Random pinning in a harmonic rhombic chain: the zero-point energy

Atoms of mass 1 on the infinite rhombic chain (each hub A is linked to the next through two B sites in parallel) have one displacement x each. An A site (1/3 of all) has 4 neighbours, and a B site has 2 neighbours. A bond costs ½K(x_i − x_j)², with K = 1, and each B site has a tether ½x². Independently, with probability 1/4, each tether has its stiffness multiplied by 9.
Bound the quantum ground-state energy per atom, e, with ħ = 1.

Bounds and ranges, including those in percent, are rounded outwards (lower ends down, upper ends up). Gaps and other percentages come from the printed bounds.

Let ξ = 1 or 9 be the factor on a tether's stiffness, so that ξ_k = ⟨ξᵏ⟩ = 3, 21, 183, 1641, 14763. With D the force-constant matrix in mass-weighted coordinates, e = ½ tr √D per atom. This is 0.878905 to 0.878906 if every ξ = 1, and 1.428990 to 1.428991 if every ξ = 9. It is jointly concave in the ξ's and, as a trace norm, jointly convex in their square roots. By Jensen's inequality, the uniform crystal with ξ = 3 gives e ≤ 1.0591, and that with ξ = 9/4 = ⟨√ξ⟩² gives e ≥ 0.9977. Raising one ξ lowers D^(−1/2), and with it the slope of e in any other, so e is also concave in the probability. Two pure domains thus give e ≥ 3/4 × 0.878905 + 1/4 × 1.428990 ≥ 1.0164.

At most μ₀ = 1 mode per atom can have ω > 0. The moments μ_k = tr Dᵏ per atom are sums over closed walks on the atoms. Staying has the weight 4/m on A and (2 + ξ)/m on B, and stepping along a bond −K/m. Using one tether j times brings a factor ξ_j:
μ₁ = 8/3 + (2/3)ξ₁ = 14/3
μ₂ = 32/3 + (8/3)ξ₁ + (2/3)ξ₂ = 98/3
μ₃ = 152/3 + 12ξ₁ + 4ξ₂ + (2/3)ξ₃ = 878/3
μ₄ = 784/3 + 64ξ₁ + (64/3)ξ₂ + (16/3)ξ₃ + (2/3)ξ₄ = 8914/3
μ₅ = 4208/3 + (1160/3)ξ₁ + 120ξ₂ + (100/3)ξ₃ + (20/3)ξ₄ + (2/3)ξ₅ = 95894/3

Now 2e sums ω over the modes, and μ_k sums ω²ᵏ. By Hölder's inequality, e ≤ ½√(μ₀μ₁) ≤ 1.0802 and e ≥ ½√(μ₁³/μ₂) ≥ 0.8819. Polynomials that are nonnegative for ω ≥ 0 and have no odd power beyond ω, summed over the modes, do better:
(ω − 1.5)²(ω − 3)²(ω² + 9ω + 24.75) = ω⁶ − 27ω⁴ + 379.6875ω² − 820.125ω + 501.1875 ≥ 0, so 1640.25e ≤ 501.1875μ₀ + 379.6875μ₁ − 27μ₂ + μ₃, or e ≤ 1.0266.
ω(ω − 2)²(ω − 3.5)²(596ω³ + 6556ω² + 25589ω + 37268) = 596ω⁸ − 20154ω⁶ + 246757.25ω⁴ − 1615775ω² + 1826132ω ≥ 0, so 3652264e ≥ 1615775μ₁ − 246757.25μ₂ + 20154μ₃ − 596μ₄, or e ≥ 0.9876.

Such polynomials with n double roots need the moments up to μ_2n, and the best roots are Gauss nodes. The moments are exact, from an expansion in the fluctuations of ξ with the listed number of terms.
n | μ_2n/μ_(2n−1) | terms | e ≥ | e ≤ | gap/upper bound | seconds from n − 1 to n
2 | 10.2 | 22 | 0.991 | 1.025 | 3.3% | 0.001
3 | 11.0 | 46 | 1.0109 | 1.0182 | 0.72% | 0.001
4 | 11.2 | 93 | 1.01451 | 1.01724 | 0.27% | 0.001
5 | 11.3 | 178 | 1.01629 | 1.01708 | 0.078% | 0.002
6 | 11.3 | 325 | 1.016829 | 1.017029 | 0.020% | 0.002
8 | 11.3 | 987 | 1.016988 | 1.017014 | 0.0026% | 0.003
9 | 11.3 | 1689 | 1.017005 | 1.017014 | 0.00088% | 0.005
In all, 1.017005 ≤ e ≤ 1.017014.

The random mixture lies 0.056% to 0.058% above two pure domains. At other probabilities, with n = 15:
probability | μ₁ | μ₂ | e ≥ | e ≤ | excess over domains
0.1 | 58/15 | 322/15 | 0.934204 | 0.934205 | 0.030% to 0.032%
0.5 | 6 | 154/3 | 1.154690 | 1.154691 | 0.064% to 0.065%
0.75 | 22/3 | 70 | 1.292000 | 1.292001 | 0.041% to 0.042%
0.9 | 122/15 | 81.2 | 1.374229 | 1.374230 | 0.017% to 0.019%